Anticommuting sets for a Kitaev–Γ model on a triangle

Each site has a spin ½ with Pauli matrices X, Y, Z, and a string is a product of these. Enclose the lowest eigenvalue E₀ of
  (a) H = −2X₁X₂ − 2Z₁Z₃ − 2Y₂Y₃ + Y₁Z₂ + Z₁Y₂ + X₁Y₃ + Y₁X₃ + X₂Z₃ + Z₂X₃
  (b) H = −X₁X₂ − Y₁Y₃ − Z₂Z₃ + 2Y₁Z₂ + 2Z₁Y₂ + 2X₁Z₃ + 2Z₁X₃ + 2X₂Y₃ + 2Y₂X₃
  (c) H = −3Y₁Y₂ − 3X₁X₃ − 3Z₂Z₃ + X₁Z₂ + Z₁X₂ − Y₁Z₃ − Z₁Y₃ − X₂Y₃ − Y₂X₃

Bounds are rounded outwards (lower ones down, upper ones up). Percentages come from the rounded numbers as printed.

(a) Giving each term its own lowest eigenvalue, E₀ ≥ −12. These terms anticommute:
  X₁X₂ with Z₁Z₃, Y₂Y₃, Y₁X₃, Z₂X₃
  Z₁Z₃ with Y₂Y₃, Y₁Z₂, Z₂X₃
  Y₂Y₃ with Y₁Z₂, Y₁X₃
  Y₁Z₂ with X₁Y₃, X₂Z₃
  Z₁Y₂ with X₁Y₃, Y₁X₃, X₂Z₃, Z₂X₃
  X₁Y₃ with X₂Z₃, Z₂X₃
  Y₁X₃ with X₂Z₃
A sum Σ aP of mutually anticommuting strings squares to Σ a², so it is at least −√(Σ a²). Splitting the terms into such groups,
  −2X₁X₂ − 2Z₁Z₃ − 2Y₂Y₃ ≥ −√(4 + 4 + 4) = −2√3
  Z₁Y₂ + Y₁X₃ + X₂Z₃ ≥ −√(1 + 1 + 1) = −√3
  Z₂X₃ + X₁Y₃ ≥ −√(1 + 1) = −√2
  Y₁Z₂ ≥ −1
and E₀ ≥ −1 − √2 − 3√3 ≥ −7.6104.

Putting a = ⟨P⟩ gives Σ⟨P⟩² ≤ 1 on any such set. These inequalities can be added with weights, even where the sets overlap. The weighted sets
  1 × {X₁X₂, Z₁Z₃, Z₂X₃}
  1 × {Z₁Y₂, Y₁X₃, X₂Z₃}
  1 × {Y₁Z₂, X₁Y₃, X₂Z₃}
  1 × {Z₁Y₂, X₁Y₃, Z₂X₃}
  2 × {X₁X₂, Z₁Z₃, Y₂Y₃}
  1 × {X₁X₂, Y₂Y₃, Y₁X₃}
  1 × {Z₁Z₃, Y₂Y₃, Y₁Z₂}
add up to 4⟨X₁X₂⟩² + 4⟨Z₁Z₃⟩² + 4⟨Y₂Y₃⟩² + 2⟨Y₁Z₂⟩² + 2⟨Z₁Y₂⟩² + 2⟨X₁Y₃⟩² + 2⟨Y₁X₃⟩² + 2⟨X₂Z₃⟩² + 2⟨Z₂X₃⟩² ≤ 8. By Cauchy–Schwarz, with each squared coupling divided by its coefficient in that sum,
  ⟨H⟩² ≤ 8·(4/4 + 4/4 + 4/4 + 1/2 + 1/2 + 1/2 + 1/2 + 1/2 + 1/2) = 48,
so E₀ ≥ −4√3 ≥ −6.9283.

For an upper bound, take the state (unnormalized, with Z = 1 on ↑):
  7|↑↑↑⟩ + (−2 − 2i)|↑↑↓⟩ + (−4 − 5i)|↑↓↑⟩ + (−3 − i)|↑↓↓⟩ + (−1 − 2i)|↓↑↑⟩ + (−1 − 3i)|↓↑↓⟩ + (2 − i)|↓↓↑⟩ − 2|↓↓↓⟩ on sites 1, 2 and 3, with ⟨X₁X₂⟩ = ⟨Z₁Z₃⟩ = ⟨Y₂Y₃⟩ = 19/33, ⟨X₁Y₃⟩ = ⟨Z₁Y₂⟩ = ⟨X₂Z₃⟩ = −19/33, ⟨Y₁Z₂⟩ = −1/3, ⟨Y₁X₃⟩ = −4/11, ⟨Z₂X₃⟩ = −10/33
This gives ⟨H⟩ = −2·(19/33) − 2·(19/33) − 2·(19/33) − 1/3 − 19/33 − 19/33 − 4/11 − 19/33 − 10/33 = −68/11 ≤ −6.1818.

Hence −6.9283 ≤ E₀ ≤ −6.1818, a gap of 12% of the trial energy's depth below the spectrum's mean (at 0). Numerically (uncertified) E₀ ≈ −6.1962, so the lower bound has 98% of the slack.

(b) Term by term, E₀ ≥ −15. These terms anticommute:
  X₁X₂ with Y₁Y₃, Z₂Z₃, Z₁X₃, Y₂X₃
  Y₁Y₃ with Z₂Z₃, Z₁Y₂, Y₂X₃
  Z₂Z₃ with Z₁Y₂, Z₁X₃
  Y₁Z₂ with X₁Z₃, Z₁X₃, X₂Y₃, Y₂X₃
  Z₁Y₂ with X₁Z₃, X₂Y₃
  X₁Z₃ with X₂Y₃, Y₂X₃
  Z₁X₃ with X₂Y₃
Grouping the terms,
  2Y₁Z₂ + 2Z₁X₃ + 2X₂Y₃ ≥ −√(4 + 4 + 4) = −2√3
  2Z₁Y₂ − Z₂Z₃ − Y₁Y₃ ≥ −√(4 + 1 + 1) = −√6
  2Y₂X₃ + 2X₁Z₃ ≥ −√(4 + 4) = −2√2
  −X₁X₂ ≥ −1
and E₀ ≥ −1 − 2√2 − 2√3 − √6 ≥ −9.7421.

The weighted sets
  2 × {Y₁Z₂, X₁Z₃, Y₂X₃}
  1 × {X₁X₂, Z₂Z₃, Z₁X₃}
  1 × {X₁X₂, Y₁Y₃, Y₂X₃}
  1 × {Y₁Y₃, Z₂Z₃, Z₁Y₂}
  2 × {Y₁Z₂, Z₁X₃, X₂Y₃}
  2 × {Z₁Y₂, X₁Z₃, X₂Y₃}
add up to 2⟨X₁X₂⟩² + 2⟨Y₁Y₃⟩² + 2⟨Z₂Z₃⟩² + 4⟨Y₁Z₂⟩² + 3⟨Z₁Y₂⟩² + 4⟨X₁Z₃⟩² + 3⟨Z₁X₃⟩² + 4⟨X₂Y₃⟩² + 3⟨Y₂X₃⟩² ≤ 9. By Cauchy–Schwarz,
  ⟨H⟩² ≤ 9·(1/2 + 1/2 + 1/2 + 4/4 + 4/3 + 4/4 + 4/3 + 4/4 + 4/3) = 153/2,
so E₀ ≥ −3√34/2 ≥ −8.7465.

For an upper bound, take the state:
  5|↑↑↑⟩ + (−1 − i)|↑↑↓⟩ + (−1 − i)|↑↓↑⟩ − 3i|↑↓↓⟩ + (−3 − 3i)|↓↑↑⟩ + (−2 − i)|↓↑↓⟩ + (2 − i)|↓↓↑⟩ on sites 1, 2 and 3, with ⟨X₁X₂⟩ = ⟨Y₁Y₃⟩ = ⟨Z₂Z₃⟩ = 19/33, ⟨X₁Z₃⟩ = ⟨Y₁Z₂⟩ = ⟨X₂Y₃⟩ = −19/33, ⟨Z₁Y₂⟩ = ⟨Z₁X₃⟩ = ⟨Y₂X₃⟩ = −1/3
This gives ⟨H⟩ = −19/33 − 19/33 − 19/33 + 2·(−19/33) + 2·(−1/3) + 2·(−19/33) + 2·(−1/3) + 2·(−19/33) + 2·(−1/3) = −79/11 ≤ −7.1818.

Hence −8.7465 ≤ E₀ ≤ −7.1818, a gap of 22% of the trial energy's depth below the spectrum's mean (at 0). Numerically E₀ ≈ −7.1962, so the lower bound has over 99% of the slack.

(c) Term by term, E₀ ≥ −15. These terms anticommute:
  Y₁Y₂ with X₁X₃, Z₂Z₃, Z₁Y₃, X₂Y₃
  X₁X₃ with Z₂Z₃, Z₁X₂, X₂Y₃
  Z₂Z₃ with Z₁X₂, Z₁Y₃
  X₁Z₂ with Y₁Z₃, Z₁Y₃, X₂Y₃, Y₂X₃
  Z₁X₂ with Y₁Z₃, Y₂X₃
  Y₁Z₃ with X₂Y₃, Y₂X₃
  Z₁Y₃ with Y₂X₃
Grouping the terms,
  X₁Z₂ − Y₂X₃ − Z₁Y₃ ≥ −√(1 + 1 + 1) = −√3
  −3Y₁Y₂ − 3X₁X₃ − 3Z₂Z₃ ≥ −√(9 + 9 + 9) = −3√3
  −Y₁Z₃ − X₂Y₃ ≥ −√(1 + 1) = −√2
  Z₁X₂ ≥ −1
and E₀ ≥ −1 − √2 − 4√3 ≥ −9.3425.

The weighted sets
  1 × {Z₁X₂, Y₁Z₃, Y₂X₃}
  4 × {Y₁Y₂, X₁X₃, Z₂Z₃}
  1 × {X₁X₃, Z₂Z₃, Z₁X₂}
  1 × {X₁Z₂, Z₁Y₃, Y₂X₃}
  1 × {Y₁Y₂, Z₂Z₃, Z₁Y₃}
  1 × {X₁Z₂, Y₁Z₃, X₂Y₃}
  1 × {Y₁Y₂, X₁X₃, X₂Y₃}
add up to 6⟨Y₁Y₂⟩² + 6⟨X₁X₃⟩² + 6⟨Z₂Z₃⟩² + 2⟨X₁Z₂⟩² + 2⟨Z₁X₂⟩² + 2⟨Y₁Z₃⟩² + 2⟨Z₁Y₃⟩² + 2⟨X₂Y₃⟩² + 2⟨Y₂X₃⟩² ≤ 10. By Cauchy–Schwarz,
  ⟨H⟩² ≤ 10·(9/6 + 9/6 + 9/6 + 1/2 + 1/2 + 1/2 + 1/2 + 1/2 + 1/2) = 75,
so E₀ ≥ −5√3 ≥ −8.6603.

For an upper bound, take the state:
  (5 + 4i)|↑↑↑⟩ + (−3 + i)|↑↑↓⟩ + (−2 − i)|↑↓↑⟩ + 2i|↑↓↓⟩ − 7|↓↑↑⟩ + (2 + 2i)|↓↑↓⟩ + (−2 − i)|↓↓↑⟩ + (1 − 3i)|↓↓↓⟩ on sites 1, 2 and 3, with ⟨X₁Z₂⟩ = −19/33, ⟨X₁X₃⟩ = ⟨Y₁Y₂⟩ = ⟨Y₁Z₃⟩ = ⟨Y₂X₃⟩ = ⟨Z₂Z₃⟩ = 19/33, ⟨Z₁X₂⟩ = −1/3, ⟨Z₁Y₃⟩ = 10/33, ⟨X₂Y₃⟩ = 4/11
This gives ⟨H⟩ = −3·(19/33) − 3·(19/33) − 3·(19/33) − 19/33 − 1/3 − 19/33 − 10/33 − 4/11 − 19/33 = −87/11 ≤ −7.9090.

Hence −8.6603 ≤ E₀ ≤ −7.9090, a gap of 9.5% of the trial energy's depth below the spectrum's mean (at 0). Numerically E₀ ≈ −7.9282, so the lower bound has 97% of the slack.